The best shape of cluster for the infinite-U Hubbard model on the hyperhoneycomb lattice at n = 3/8

Spin-½ electrons move on an infinite three-dimensional lattice with sites A, B, C and D in each cell, and the operators c are projected so that no site is doubly occupied. Each cell's bonds, with the far end's cell offset in brackets, are of two types:
  α (zigzag chains): A–B, C–D, B–A(1,0,0), D–C(0,1,0)
  β (between chains): B–C, D–A(0,0,1)
Each site has three bonds.

  H = −Σ_bonds t T_ij,

with T_ij = Σ_σ (c†_iσ c_jσ + h.c.) and n_i = n_i↑ + n_i↓. Here t = 1. There are n = 3/8 electrons per site, or 3/2 per cell, and e is the ground-state energy per site.

Which of these clusters of six sites gives the highest lower bound on e? Sites are named by position, so B100 is site B of cell (1,0,0).
  (a) A001 B001 A101 B101 D200 A201
  (b) A000 B000 C000 A100 B100 A200
  (c) A000 B000 C000 D000 C010 D010
  (d) A000 B000 C000 D000 A001 A100
  (e) A001 B001 C001 D001 D100 A101
  (f) A000 B000 C000 D000 C010 A100
  (g) A001 B001 C001 D100 A101 B101
  (h) B000 C000 D000 A001 B010 C010
  (i) B001 C100 D100 A101 B101 C110

Bounds are rounded outwards (lower ones down, upper ones up). Gaps come from the printed numbers.

Averaging a ground state over the lattice's symmetries keeps its energy and gives equivalent terms equal means. All sites are equivalent. So if a cluster operator h has the same total coefficient, for each type of term, as one cell of H − μ Σ n_i, then 4e − 1.5μ = ⟨h⟩, which is at least the lowest level λ of h over all sectors of particle number and Sᶻ. Each bound has its own best μ, and a cluster's means refer to a mixture of the lowest states of h with the right density. A cell has four α bonds and two β bonds, so with the sites numbered as listed, equal weights are:
cluster | bonds | shape | weight of a bond (α, β) | of a site
(a) | α 12 23 34 46, β 56 | path | 1, 2 | 2/3
(b) | α 12 24 45 56, β 23 | tree | 1, 2 | 2/3
(c) | α 12 34 45 56, β 23 | path | 1, 2 | 2/3
(d) | α 12 26 34, β 23 45 | tree | 4/3, 1 | 2/3
(e) | α 12 26 34, β 23 56 | tree | 4/3, 1 | 2/3
(f) | α 12 26 34 45, β 23 | tree | 1, 2 | 2/3
(g) | α 12 25 56, β 23 45 | tree | 4/3, 1 | 2/3
(h) | α 23 36, β 12 34 56 | tree | 2, 2/3 | 2/3
(i) | α 14 23 36 45, β 34 | tree | 1, 2 | 2/3

Upper bounds come from trial states. Uncorrelated sites, filled at random, have energy 0. A Fermi sea with one fixed spin direction on each site (a net spin of 0.19 per site) gives e ≤ −0.7049. Separate rods holding 5/6 of the bonds, in matrix-product states of bond dimension 50, give e ≤ −0.6408. A gap is the distance from a lower bound to −0.7049, relative to the energy 0.7049 gained over the uncorrelated sites.

Each bound is at its best μ. N lists the particle numbers in one optimal mixture, with uncertified probabilities.
cluster | equal weights | optimized weights | gap | N | seconds
(a) | −0.9960 | −0.9392 | 33% | 2 (0.75), 3 (0.25) | 0.3
(b) | −0.9724 | −0.8958 | 27% | 2 (0.75), 3 (0.25) | 0.2
(c) | −0.9750 | −0.9191 | 30% | 2 (0.75), 3 (0.25) | 0.2
(d) | −0.9502 | −0.8927 | 27% | 2 (0.75), 3 (0.25) | 0.1
(e) | −0.9393 | −0.8825 | 25% | 2 (0.75), 3 (0.25) | 0.2
(f) | −0.9433 | −0.8880 | 26% | 2 (0.75), 3 (0.25) | 0.2
(g) | −0.9178 | −0.8619 | 22% | 2 (0.75), 3 (0.25) | 0.1
(h) | −0.9366 | −0.8839 | 25% | 2 (0.75), 3 (0.25) | 0.1
(i) | −0.8976 | −0.8620 | 22% | 2 (0.75), 3 (0.25) | <0.1

Cluster (g) is best after optimization, while with equal weights (i) is best. Reweighting helps (b) most, by 0.0766.

The weights of (a), at μ = −1.22, round to
  h = −0.21 T_12 − 0.38 T_23 − 1.4 T_34 − 2.01 T_46 − 2 T_56 + 0.01 n_1 + 0.19 n_2 + 0.67 n_3 + 1.13 n_4 + 0.89 n_5 + 1.99 n_6.
With 0, 1, 2, … electrons the lowest levels are about 0.00, −1.67, −1.926, −1.928, −1.51, 0.37, 4.88. The proved minimum gives e ≥ [−1.9278 − 1.22 × 1.5]/4 ≥ −0.9395. A separate certificate, not shown, has less rounded coefficients, and its own minimum over all particle numbers gives −0.9392.

For (g), at μ = −0.68, h is the sum over rows of the coefficient times the average of the operators.
operators | equal share | mean at equal shares (uncertified) | optimized coefficient, rounded
T_ij on α bonds, total −4:
  T_12, T_56 | 2/3 | 0.72 | −1.94
  T_25 | 1/3 | 0.44 | −2.06
n_i, total 2.72:
  n_1, n_6 | 1/3 | 0.36 | 0.05
  n_2, n_5 | 1/3 | 0.49 | 2.6
  n_3, n_4 | 1/3 | 0.27 | 0.07
The terms that leave no choice add −2(T_23 + T_45)/2.
The levels are about 0.00, −1.81, −2.428, −2.426, −2.29, −1.15, 2.72. The proved minimum gives e ≥ [−2.4276 − 0.68 × 1.5]/4 = −0.8619. Equal weights let ⟨T_12⟩ exceed ⟨T_25⟩ by 0.28, and the optimum brings both to about 0.57.

The gap 0.1570 of (g) splits among the terms of H by the difference of their uncertified means:
term | coefficient per site | mean in the bound | in the best trial state | part of the gap
T_ij on α bonds | −1 | 0.5720 | 0.4793 | 0.093
T_ij on β bonds | −0.5 | 0.5797 | 0.4513 | 0.064

Two shapes can share H, each adding its own λ. Pairing (g) with (i) gives −0.8618, and pairing it with (a), (b), (c), (d), (e), (f) or (h) gains nothing at this precision.

Result: −0.8618 ≤ e ≤ −0.7049, a gap of 22%. The lower bound comes from pairing (g) with (i), by a separate certificate that is not shown.